Proving the ground-state spin of a seven-site cluster with 11 bonds as a site energy varies

The seven sites have one orbital each, and the 11 bonds are 1–2–3–4–5–6, 1–5, 1–6, 2–4, 2–5, 2–6 and 4–7. The Hamiltonian is H = −t Σ hᵢⱼ + U Σ nᵢ↑nᵢ↓, where hᵢⱼ = Σσ (c†ᵢσ cⱼσ + h.c.) hops along a bond. Here t = 1 and U = 8, so energies are in units of t.

Let H(λ) be this Hamiltonian with the energy of site 5 lowered by λ. E(S) is the finite model's lowest energy with six electrons and total spin S. Which spin is lowest at each point of 0 ≤ λ ≤ 1.5?

Lower bounds are rounded down, intervals where the spin is proved are rounded inwards, and those that contain a crossing outwards. Percentages come from the printed intervals.

Values on a grid prove nothing in between, but each E is a minimum of functions linear in λ, and so is concave. It therefore lies above the chord through any two lower bounds, between their points, and below the straight line ⟨H(λ)⟩ of any one trial state, whose slope is that state's occupation of the shifted sites, with a minus sign. The lower bounds below come from verified Cholesky factorizations (the numbers of multiplets are 490 for S = 0 and 588 for S = 1; 0.9 s in all), and the lines from the lowest state at each point, rounded upwards.

λ | E(0) ≥ | line above E(0) | E(1) ≥ | line above E(1) | other spins ≥
0 | −4.9497 | −4.9496 − 0.8639λ | −4.9366 | −4.9365 − 0.9207λ | −4.2083
0.25 | −5.1706 | −4.9451 − 0.9017λ | −5.1701 | −4.9334 − 0.9461λ | −4.4051
0.3 | −5.2158 | −4.9432 − 0.9083λ | −5.2175 | −4.9323 − 0.9504λ | −4.4456
0.5 | −5.3999 | −4.934 − 0.9315λ | −5.4092 | −4.9262 − 0.9656λ | −4.6111
1.5 | −6.3710 | −4.8695 − 1.0009λ | −6.4014 | −4.8814 − 1.0133λ | −5.5062

The lines above E(1) from λ = 0.5 and 1.5 meet at λ ≈ 0.9392, at a height of −5.8331. The nearest rival chord, under E(0), is at −5.8264 there and clears both ends too, so S = 1 on that whole interval. Between λ = 0 and 0.25, the chord under E(1) minus the line −4.9496 − 0.8639λ above E(0) goes from 0.0130 to −0.004525, which gives S = 0 from 0 up to 0.185. The points were chosen one at a time, each near the middle of a long stretch that was still open. Using every interval's chords and the lines from its two ends, they decide this much:

point added | proved | share of the range left open
0 and 1.5 | S = 0 on (0, 0.11); S = 1 on (1.04, 1.5) | 62%
0.5 | S = 0 on (0, 0.15); S = 1 on (0.37, 1.5) | 15%
0.3 | S = 0 on (0, 0.235); S = 1 on (0.275, 1.5) | 2.7%
0.25 | S = 0 on (0, 0.259); S = 1 on (0.266, 1.5) | 0.47%

The singlet and the triplet cross somewhere in 0.259 ≤ λ ≤ 0.266. At λ = 0.25 their lines' slopes are −0.9017 and −0.9461, so raising λ favours the triplet.